Temple and Lehmann bounds for a potential that changes its power in the s wave

In the continuum in three dimensions, H = −∇² + V(r) (ħ = 1, mass ½), with V(r) = 4(1 + r²)^(1/4). Bound the lowest level E with ℓ = 0, using N-term polynomials in r times r e^(−0.9r) or in r² times r e^(−0.3r²) as reduced radial functions. Errors are relative to the kinetic energy.

Bounds are rounded outwards (lower ones down, upper ones up), and Temple's parameter ρ is rounded down. Errors and the gap come from the printed numbers.

Temple's bound, E ≥ ⟨H⟩ − σ²/(ρ − ⟨H⟩) with σ² = ⟨H²⟩ − ⟨H⟩², follows from (H − E)(H − ρ) ≥ 0. It needs a ρ above ⟨H⟩ and no higher than the rest of this sector's spectrum. Interval arithmetic shows V ≥ 9.6223 − 0.00279651/sinh²(0.31r) − 5.41046844 sech²(0.31r). That Pöschl–Teller potential, a constant plus α²s(s − 1)/sinh²(αr) − α²b(b + 1) sech²(αr) with α = 0.31, s = 0.97 and b = 7.02, adds −α²(b − s − 2n)² to that constant for n nodes. It therefore has its second level at 9.6223 − (0.31·4.05)² ≈ 8.046, so take ρ = 8.04. For reference, node counting gives 6.21288655 < E < 6.21288656, with a kinetic energy near 0.866. The tables give the N-term Ritz upper bound, that state's variance and Temple bound, and Lehmann's lower bound. Brackets give errors from the middle of the node count's interval.

For u = r e^(−0.9r), Hu/u = 1.8/r − 0.81 + 4(1 + r²)^(1/4). ⟨1/r⟩ = 0.9 and ⟨(1 + r²)^(1/4)⟩ ≈ 1.3893437, so ⟨H⟩ ≈ 6.36737. The square is 3.24/r² − 2.916/r + 0.6561 + 16√(1 + r²) + 14.4(1 + r²)^(1/4)/r − 6.48(1 + r²)^(1/4), so ⟨H²⟩ ≈ 5.2488 − 2.6244 + 0.6561 + 32.0600 + 15.9968 − 9.0029 ≈ 42.334 and σ² ≈ 1.791. Temple subtracts 1.791/1.673 ≈ 1.071.
With u normalized and ru added, the matrices of 1, H and H² are S ≈ [[1, 1.66667], [1.66667, 3.7037]], H ≈ [[6.36737, 10.7537], [10.7537, 26.1391]] and G ≈ [[42.3344, 68.7649], [68.7649, 190.52]]. From the unrounded entries, Ritz's equation is λ² − 14.9865λ + 54.8596 ≈ 0. Lehmann's bound, the best Temple bound in the span, is the root below ρ of det(G − ρH − λ(H − ρS)), here λ² − 31.1580λ + 151.734 ≈ 0.
N | Ritz | its σ² | its Temple bound | Lehmann
1 | 6.368 (18%) | 1.791 | 5.296 (106%) | 5.296 (106%)
2 | 6.358 (17%) | 2.33 | 4.97 (144%) | 6.041 (20%)
3 | 6.267 (6.2%) | 0.464 | 6.005 (24%) | 6.195 (2.1%)
4 | 6.2201 (0.83%) | 0.0680 | 6.182 (3.6%) | 6.202 (1.3%)
6 | 6.2154 (0.29%) | 0.114 | 6.152 (7.0%) | 6.2090 (0.45%)
8 | 6.213069 (0.021%) | 0.00232 | 6.2117 (0.14%) | 6.21241 (0.055%)
At N = 8 (1.5 s), the Ritz state's innermost 1% of probability carries 35% of σ², and its outermost 1% carries 44%.

For u = r e^(−0.3r²), Hu/u = 1.8 − 0.36r² + 4(1 + r²)^(1/4). ⟨r²⟩ = 5/2 = 2.5 and ⟨(1 + r²)^(1/4)⟩ ≈ 1.33041155, so ⟨H⟩ ≈ 6.2216462. The square is 3.24 − 1.296r² + 0.1296r⁴ + 16√(1 + r²) + 14.4(1 + r²)^(1/4) − 2.88r²(1 + r²)^(1/4), so ⟨H²⟩ ≈ 3.2400000 − 3.2400000 + 1.3500000 + 28.8443817 + 19.1579263 − 10.6093098 ≈ 38.7429982 and σ² ≈ 0.034117. Temple subtracts 0.034117/1.8184 ≈ 0.01876.
Adding r²u gives S ≈ [[1, 2.5], [2.5, 10.4167]], H ≈ [[6.22165, 15.4852], [15.4852, 72.9801]] and G ≈ [[38.743, 95.9632], [95.9632, 523.363]]. From the unrounded entries, Ritz's equation is λ² − 14.487151λ + 51.423908 ≈ 0. Lehmann's is λ² − 15.54865λ + 57.97522 ≈ 0.
N | Ritz | its σ² | its Temple bound | Lehmann
1 | 6.2217 (1.0%) | 0.0341 | 6.202 (1.3%) | 6.202 (1.3%)
2 | 6.22109 (0.95%) | 0.03473 | 6.201 (1.4%) | 6.2043 (0.99%)
3 | 6.21320 (0.036%) | 0.00286 | 6.2116 (0.15%) | 6.2117 (0.14%)
4 | 6.2131287 (0.028%) | 0.002172 | 6.21193 (0.11%) | 6.21205 (0.097%)
6 | 6.212906 (0.0022%) | 0.000272 | 6.21275 (0.016%) | 6.21276 (0.015%)
8 | 6.21288928 (0.00031%) | 0.0000535 | 6.212859 (0.0032%) | 6.212861 (0.0030%)
At N = 8 (1.5 s), the Ritz state's innermost 1% of probability carries 15% of σ², and its outermost 1% carries 16%. The node count's ρ = 8.1 would take Lehmann's bound to 6.212862 (0.0028%).

With ρ = 8.04, the tables give at best 6.212861 ≤ E ≤ 6.21288928, a gap of 0.0033%.